A sum of squares for a cluster–Ising model on a sawtooth ring of three triangles

Each site has a spin ½ with Pauli matrices X, Y, Z, and a string is a product of these. Enclose the lowest eigenvalue E₀ of
  (a) H = −4X₁Z₂Z₃Z₅Z₆ − Z₁X₂Z₃ − 4Z₁Z₂X₃Z₄Z₅ − Z₃X₄Z₅ − 4Z₁Z₃Z₄X₅Z₆ − Z₁Z₅X₆ + Z₁Z₂ − 3Z₁Z₃ − 3Z₁Z₅ + Z₁Z₆ + Z₂Z₃ + Z₃Z₄ − 3Z₃Z₅ + Z₄Z₅ + Z₅Z₆
  (b) H = −X₁Z₂Z₃Z₅Z₆ − Z₁X₂Z₃ − Z₁Z₂X₃Z₄Z₅ − Z₃X₄Z₅ − Z₁Z₃Z₄X₅Z₆ − Z₁Z₅X₆ − Z₁Z₂ − Z₁Z₃ − Z₁Z₅ − Z₁Z₆ − Z₂Z₃ − Z₃Z₄ − Z₃Z₅ − Z₄Z₅ − Z₅Z₆

Bounds are rounded outwards (lower ones down, upper ones up). Unless stated otherwise, percentages come from the rounded numbers as printed.

(a) Giving each term its own lowest eigenvalue, E₀ ≥ −30. The aim is to write the energy as a constant plus squares A†A, whose means cannot be negative. H is unchanged by the site permutations (1 3 5)(2 4 6) and (1 3)(4 6). Average the ground state over the group that these generate, and write ≃ between operators that then have equal means. Then H ≃ −12Z₁Z₂X₃Z₄Z₅ − 3Z₁X₂Z₃ + 6Z₁Z₂ − 9Z₁Z₃. In A†A, two strings with real coefficients leave a cross term only if they commute, and a relative factor i reverses that. Take
  A₁ = 2 − 2Z₁Z₂ + 10Z₂Z₃ + 2Z₂Z₄ − 3Z₂Z₅ + Z₂Z₆ − 6iZ₁Y₃Z₄Z₅
    A₁†A₁ = 158 − 8Z₁Z₂ + 40Z₂Z₃ + 8Z₂Z₄ − 12Z₂Z₅ + 4Z₂Z₆ − 40Z₁Z₃ − 8Z₁Z₄ + 12Z₁Z₅ − 4Z₁Z₆ + 40Z₃Z₄ − 60Z₃Z₅ + 20Z₃Z₆ − 120Z₁Z₂X₃Z₄Z₅ − 12Z₄Z₅ + 4Z₄Z₆ − 6Z₅Z₆ ≃ 158 + 50Z₁Z₂ + 16Z₂Z₄ − 88Z₁Z₃ − 120Z₁Z₂X₃Z₄Z₅
  A₂ = 3 − 2Z₁Z₅X₆ + Z₁Z₆ − Z₂Z₆
    A₂² = 15 − 12Z₁Z₅X₆ + 6Z₁Z₆ − 6Z₂Z₆ − 2Z₁Z₂ ≃ 15 − 12Z₁X₂Z₃ + 4Z₁Z₂ − 6Z₂Z₄
Let W = 2A₁†A₁ + 5A₂², and compare it with the energy term by term:
operator | coefficient in W | in 20H
Z₁Z₂X₃Z₄Z₅ | 2·(−120) = −240 | −240
Z₁X₂Z₃ | 5·(−12) = −60 | −60
Z₁Z₂ | 2·50 + 5·4 = 120 | 120
Z₁Z₃ | 2·(−88) = −176 | −180
Z₂Z₄ | 2·16 + 5·(−6) = 2 | 0
1 | 2·158 + 5·15 = 391 | 0
So 20H ≃ W − 391 − 4Z₁Z₃ − 2Z₂Z₄. As ⟨W⟩ ≥ 0 and no string's mean exceeds 1 in size, E₀ ≥ (−391 − 4 − 2)/20 = −19.85.

For an upper bound, take these blocks side by side (unnormalized, with Z = 1 on ↑):
  7|↑↑↑⟩ + 2|↑↑↓⟩ + 2|↑↓↑⟩ − |↑↓↓⟩ + 2|↓↑↑⟩ − |↓↑↓⟩ − |↓↓↑⟩ − |↓↓↓⟩ on sites 1, 3 and 5, with ⟨Z₁⟩ = ⟨Z₃⟩ = ⟨Z₅⟩ = 51/65, ⟨Z₁Z₃⟩ = ⟨Z₁Z₅⟩ = ⟨Z₃Z₅⟩ = 9/13, ⟨X₁Z₃Z₅⟩ = ⟨Z₁X₃Z₅⟩ = ⟨Z₁Z₃X₅⟩ = 38/65
  |↓↓↓⟩ on sites 2, 4 and 6, with ⟨X₂⟩ = ⟨X₄⟩ = ⟨X₆⟩ = 0, ⟨Z₂⟩ = ⟨Z₄⟩ = ⟨Z₆⟩ = −1, ⟨Z₂Z₄⟩ = ⟨Z₂Z₆⟩ = ⟨Z₄Z₆⟩ = 1
A term's mean is the product of its parts' means in the blocks. This gives ⟨H⟩ = −4·(38/65) − 4·(38/65) − 4·(38/65) + (51/65)·(−1) − 3·(9/13) − 3·(9/13) + (51/65)·(−1) + (−1)·(51/65) + (51/65)·(−1) − 3·(9/13) + (−1)·(51/65) + (51/65)·(−1) = −1167/65 ≤ −17.9538.

Hence −19.85 ≤ E₀ ≤ −17.9538, a gap of 11% of the trial energy's depth below the spectrum's mean (at 0). Numerically (uncertified) E₀ ≈ −19.0978, so the upper bound has 60% of the slack. Of the unrounded lower bound's slack in the ground state, in shares rounded to add up, the squares in turn hold 57%, 30%, and the leftover terms 13%.

(b) Term by term, E₀ ≥ −15. Average as before. Then H ≃ −3Z₁Z₂X₃Z₄Z₅ − 3Z₁X₂Z₃ − 6Z₁Z₂ − 3Z₁Z₃. Take
  A₁ = 9 − 4Z₃X₄Z₅ − 7Z₄Z₅ − iZ₁Z₂Y₃Z₅ + iZ₂Y₃Z₄Z₅ + iZ₁Z₃Y₅Z₆ + iZ₃Z₄Y₅Z₆
    A₁†A₁ = 150 − 72Z₃X₄Z₅ − 126Z₄Z₅ + 8Z₁Z₂X₃X₄ − 8Z₁X₄X₅Z₆ − 14Z₁Z₃Z₄X₅Z₆ − 14Z₃X₅Z₆ ≃ 150 − 72Z₁X₂Z₃ − 126Z₁Z₂ − 14Z₁Z₂X₃Z₄Z₅ − 14X₁Z₂Z₅
  A₂ = 2 + Z₁Z₂X₃Z₄Z₅ − 10Z₁Z₂ + 4Z₂Z₃ − iY₁Z₃ + 4Z₂Z₅ − iY₁Z₂Z₃Z₆ + 6iY₁Z₃Z₅Z₆
    A₂†A₂ = 175 + 4Z₁Z₂X₃Z₄Z₅ − 40Z₁Z₂ + 16Z₂Z₃ + 4Z₂Z₅ − 20X₃Z₄Z₅ + 8Z₁X₃Z₄ − 80Z₁Z₃ + 20X₁Z₂Z₃ − 80Z₁Z₅ + 20X₁Z₃Z₆ − 120X₁Z₂Z₃Z₅Z₆ + 32Z₃Z₅ + 2Z₂Z₆ − 12Z₅Z₆ ≃ 175 − 116Z₁Z₂X₃Z₄Z₅ − 36Z₁Z₂ + 4Z₁Z₄ + 28X₁Z₂Z₅ − 128Z₁Z₃ + 2Z₂Z₄
Let W = 2A₁†A₁ + A₂†A₂:
operator | in W | in 48H
Z₁Z₂X₃Z₄Z₅ | 2·(−14) − 116 = −144 | −144
Z₁X₂Z₃ | 2·(−72) = −144 | −144
Z₁Z₂ | 2·(−126) − 36 = −288 | −288
Z₁Z₃ | −128 | −144
X₁Z₂Z₅ | 2·(−14) + 28 = 0 | 0
Z₁Z₄ | 4 | 0
Z₂Z₄ | 2 | 0
1 | 2·150 + 175 = 475 | 0
So 48H ≃ W − 475 − 16Z₁Z₃ − 4Z₁Z₄ − 2Z₂Z₄. Thus E₀ ≥ (−475 − 16 − 4 − 2)/48 = −497/48 ≥ −10.3542.

For an upper bound, take these blocks side by side:
  |↑↓↓⟩ + |↓↑↓⟩ + |↓↓↑⟩ + 6|↓↓↓⟩ on sites 1, 2 and 6, with ⟨Z₁⟩ = ⟨Z₂⟩ = ⟨Z₆⟩ = −37/39, ⟨Z₁X₂⟩ = ⟨Z₁X₆⟩ = −4/13, ⟨Z₁Z₂⟩ = ⟨Z₁Z₆⟩ = 35/39, ⟨X₁Z₂Z₆⟩ = 4/13
  |↑↓↓⟩ + 2|↓↑↓⟩ + |↓↓↑⟩ + 7|↓↓↓⟩ on sites 3, 4 and 5, with ⟨Z₃⟩ = ⟨Z₅⟩ = −53/55, ⟨Z₃Z₄⟩ = ⟨Z₄Z₅⟩ = 9/11, ⟨Z₃Z₅⟩ = 51/55, ⟨X₃Z₄Z₅⟩ = ⟨Z₃Z₄X₅⟩ = 14/55, ⟨Z₃X₄Z₅⟩ = 28/55
This gives ⟨H⟩ = −(4/13)·(51/55) − (−4/13)·(−53/55) − (35/39)·(14/55) − 28/55 − (35/39)·(14/55) − (−4/13)·(−53/55) − 35/39 − (−37/39)·(−53/55) − (−37/39)·(−53/55) − 35/39 − (−37/39)·(−53/55) − 9/11 − 51/55 − 9/11 − (−53/55)·(−37/39) ≤ −9.8596.

Hence −10.3542 ≤ E₀ ≤ −9.8596, a gap of 5.0% of the trial energy's depth below the spectrum's mean (at 0). Numerically E₀ ≈ −10.1350, so the upper bound has 56% of the slack. The squares hold 35%, 42%, and the leftover terms 23%.